Classical spins with compass terms on the Lieb lattice, with J₁ and K₁

The infinite Lieb lattice consists of the integer points (x, y) with no odd coordinate (type A) or one (type B), with metric R² = x² + y². Each site has a classical unit vector S in three dimensions, and each pair of class 1 has the energy J₁ S·S′ + K₁(n·S)(n·S′). For the separation (x, y) from S to S′, n is the shortest integer vector along (x, y, 0).

class | R² | example | pairs per site
1 | 1 | (0,0) to (1,0), A–B | 4/3

Bound the ground-state energy per site, E₀, for (J₁, K₁) = (−2, −5), (3, −2), (−5, −1) and (1, 2).

Decimal bounds are rounded outwards (lower ones down, upper ones up). Gaps come from the printed bounds.

The Luttinger–Tisza method relaxes |S| = 1 on every site to ⟨|S|²⟩ = 1 on average. The energy is then a quadratic form in Fourier modes, so E₀ ≥ min λ(k), where λ is the lowest eigenvalue of Λ = ½ Σ M e^(ik·r), summed over the separations r from one sublattice to another, with M the matrix of a bond S·MS′. Here k·r = ux + vy, and the sublattices are those of (0,0), (0,1) and (1,0). The nonzero upper entries are
Λ(1x,2x) = Λ(1z,2z) = J₁ cos v
Λ(1x,3x) = J₁ cos u + K₁ cos u
Λ(1y,2y) = J₁ cos v + K₁ cos v
Λ(1y,3y) = Λ(1z,3z) = J₁ cos u

Symmetric points of the zone, with some exact eigenvalues, are:
k₁ = (0°, 0°)
k₂ = (90°, 0°): −J₁ − K₁, −J₁ (×2), 0 (×3), J₁ (×2), J₁ + K₁
k₃ = (90°, 90°): 0 (×9)

For (−2, −5), the largest singular value of M is 7 in class 1, so term by term E₀ ≥ −(4/3)·7 = −28/3.
In floating point, λ = −7.2801, −7, 0 at the symmetric points. The least found is −7.2801, at k₁. A grid of N steps along each reciprocal period misses at most B(2π/N)²/8, where B sums bounds on Λ's second derivatives in those phases. With B = 7/2, the grids N = 8, 64, 8192 (refined only where needed, in interval arithmetic) each have the least λ = −7.2801, and so prove E₀ ≥ −7.55, −7.2844, −7.2802, in 0.2 s.
Lyons and Kaplan fix ⟨|S|²⟩ on each type of site, so a shift of Λ’s diagonal that sums to zero costs unit spins nothing. Adding 24/7 on A and −12/7 on B lifts the least λ to −6.8638, at k₁. With B = 7/2, the grid N = 8192 has the least λ = −6.86375, and so proves E₀ ≥ −6.8638, in 0.1 s.
Coplanar spins with periods (2,0), (0,2), pointing along [1,1,0] at (0,0); [641,183,0] at (1,0); [183,641,0] at (0,1), have energies per site, coupling by coupling, of (−2.3308, −4.5329) and E ≤ −6.8637. So −6.8638 ≤ E₀ ≤ −6.8637. Relative to the size of the upper bound, the gaps were 36% (terms), 6.1% (Luttinger–Tisza) and 0.0015% (Lyons–Kaplan, all from the grid and rounding).

For (3, −2), the largest singular value of M is 3 in class 1, so term by term E₀ ≥ −(4/3)·3 = −4.
Here λ = −4.2426, −3, 0 at the symmetric points. The least found is −4.2426, at k₁. That is weaker than the bound so far. The eigenvector at (0°, 0°) would need |S|² = (3/2, 3/4, 3/4) on the sublattices.
Adding 2 on A and −1 on B lifts the least λ to −4, at k₁.
Collinear spins with periods (2,0), (0,2), pointing along [0,0,1] at (0,0); [0,0,−1] at (1,0), (0,1), have energies (−4, 0) and E = −4. So E₀ = −4.

For (−5, −1), the largest singular value of M is 6 in class 1, so term by term E₀ ≥ −(4/3)·6 = −8.
Here λ = −7.8102, −6, 0 at the symmetric points. The least found is −7.8102, at k₁. With B = 3, the grids N = 8, 64, 8192 each have the least λ = −7.8102, and so prove E₀ ≥ −8.05, −7.8139, −7.8103.
Adding 92/25 on A and −46/25 on B lifts the least λ to −7.3636, at k₁. With B = 3, the grid N = 8192 has the least λ = −7.36357, and so proves E₀ ≥ −7.3636.
Coplanar spins with periods (2,0), (0,2), pointing along [1,−1,0] at (0,0); [6,−5,0] at (1,0); [5,−6,0] at (0,1), have energies (−6.63929, −0.72429) and E ≤ −7.3635. So −7.3636 ≤ E₀ ≤ −7.3635. The gaps were 8.6% (terms), 6.1% (Luttinger–Tisza) and 0.0014% (Lyons–Kaplan, all from the grid and rounding).

For (1, 2), the largest singular value of M is 3 in class 1, so term by term E₀ ≥ −(4/3)·3 = −4.
Here λ = −3.1623, −3, 0 at the symmetric points. The least found is −3.1623, at k₁. With B = 3/2, the grids N = 8, 64, 8192 each have the least λ = −3.16228, and so prove E₀ ≥ −3.28, −3.1641, −3.1623, in 0.1 s.
Adding 3/2 on A and −3/4 on B lifts the least λ to −2.9814, at k₁. With B = 3/2, the grid N = 8192 has the least λ = −2.9814, and so proves E₀ ≥ −2.9815, in 0.1 s.
Coplanar spins with periods (2,0), (0,2), pointing along [−1,−1,0] at (0,0); [1897,632,0] at (1,0); [632,1897,0] at (0,1), have energies (−1.1925, −1.7889) and E ≤ −2.9814. So −2.9815 ≤ E₀ ≤ −2.9814. The gaps were 34% (terms), 6.1% (Luttinger–Tisza) and 0.0034% (Lyons–Kaplan, all from the grid and rounding).